The head of the 1 ← 0 band of ¹¹⁸Sn³⁷Cl⁺

For the ¹Σ⁺ state of ¹¹⁸Sn³⁷Cl⁺, let ρ = r/(2.26 Å) > 0 be the scaled bond length and z = 1 − 1/ρ. At rotational quantum number J, in cm⁻¹,

H_J = 0.1173(−d²/dρ² + J(J + 1)/ρ²) + V, V = 389500z² − 440000z³ − 386000z⁴ − 1951000z⁵ + 28000000z⁶.

The constant B = 0.1173 belongs to the reduced mass 28.142 u. V was fitted to CCSD(T)/def2-TZVPP energies from 2.07 to 2.58 Å (rms error 1 cm⁻¹ about its unrounded minimum) and made to keep a single well outside that range; the rounded numbers define H_J.

Its eigenvalues are E(v, J), v = 0, 1, …. The R branch has lines R(J) = E(1, J + 1) − E(0, J). Find a J at which they stop rising and turn back, and prove it. All claims are about this model, not about experiment.

Bounds, including derived ones, are rounded outwards (lower ones down, upper ones up). Widths come from the rounded bounds, not all of which are printed.

An uncertified grid solution has rotational constants B₀ = 0.1170934 and B₁ = 0.1166784. With m = J + 1 the lines are then near 425.12 + 0.2337718m − 0.000415m², highest at J ≈ 280.7. The centrifugal term −4Dm³, with D = 0.1173²/389500 = 3.53×10⁻⁸, moves this to 248.8, and the grid's own lines peak at J = 242. A proof needs opposite signs for

R(242) − R(241) = E(1, 243) − E(1, 242) − E(0, 242) + E(0, 241),
R(243) − R(242) = E(1, 244) − E(1, 243) − E(0, 243) + E(0, 242).

Upper bounds alone decide neither. Sharp lower bounds up to v = 1 need a rough one on v = 2. Sturm's theorem gives V ≥ 304000(z + 0.003)² − 14 on z < 1. This Kratzer potential has the exact levels 304000·1.003²·(1 − g/n²) − 14, with g = 304000/0.1173 = 2591645.35 and n = v + ½ + √(g + (J + ½)²). Hence E(2, 241) ≥ 7633.3 (n = 1630.372109), E(2, 242) ≥ 7687.7 (n = 1630.520763), E(2, 243) ≥ 7742.3 (n = 1630.670017) and E(2, 244) ≥ 7797.1 (n = 1630.819871).

At J = 243, the 2 functions ρ^(1776 + k) exp(−1740ρ), k = 0, 1, have Ritz values θ = 7031.428, 7431.645, rounded up. The residuals (H − θᵢ)φᵢ of the Ritz vectors have the Gram matrix

G ≈ [26.64, −4.136; −4.136, 104.2].

The distances to 7742.3 are d = 710.9, 310.7. Lehmann's lower bounds are the eigenvalues of the matrix form of Temple's formula,

θᵢδᵢⱼ − Gᵢⱼ/√(dᵢdⱼ) ≈ [7031.390, 0.009; 0.009, 7431.309],

namely E(0, 243) ≥ 7031.389 and E(1, 243) ≥ 7431.309.

The table's first two rows take their upper bounds from ρ^1776 to ρ^1777, times exp(−1740ρ), and each later row adds one power at either end. Widths of enclosures are relative to 2B = 0.2346, the spacing of lines near the band's origin. Bounds that are not printed are kept to 7 decimals. Lehmann's times leave out optimizing the Kratzer potential and the exponents.

lower bounds | width of E(0, 243) | width of E(1, 243) | R(242) − R(241) | R(243) − R(242) | time
Kratzer | 9210% | 23500% | [−77, 77] | [−77, 77] | 200 ms
Lehmann, 2 functions | 17% | 143% | [−0.40, 0.39] | [−0.38, 0.39] | 30 ms
Lehmann, 4 functions | 0.059% | 142% | [−0.34, 0.34] | [−0.34, 0.34] | 20 ms
Lehmann, 6 functions | 0.0043% | 0.065% | [0.00094, 0.00128] | [−0.00018, 0.00016] | 30 ms
Lehmann, 8 functions | 4.3×10⁻⁵% | 0.0012% | [0.0011069, 0.0011119] | [−0.0000156, −0.0000094] | 30 ms
Lehmann, 10 functions | 4.3×10⁻⁵% | 4.3×10⁻⁵% | [0.0011094, 0.0011098] | [−0.0000124, −0.0000120] | 40 ms

Both signs are first decided with 8 functions. The last row gives

J | E(0, J) | E(1, J + 1) | R(J)
241 | [6921.8792034, 6921.8792035] | [7376.8974555, 7376.8974556] | [455.0182520, 455.0182522]
242 | [6976.5374569, 6976.5374570] | [7431.5568186, 7431.5568187] | [455.0193616, 455.0193618]
243 | [7031.4047173, 7031.4047174] | [7486.4240668, 7486.4240669] | [455.0193494, 455.0193496]

So the R branch of ¹¹⁸Sn³⁷Cl⁺ turns back at J = 242, about 29.9 cm⁻¹ above the band's origin. The rigid estimate 280.7 is 39 lines too late, and the corrected one, 248.8, is 7 lines too late.

Gaps and ratios use the printed bounds unless stated. Intermediate decimals and uncertified values are each rounded from full precision, but the formula for the lines and both estimates of J use the printed constants.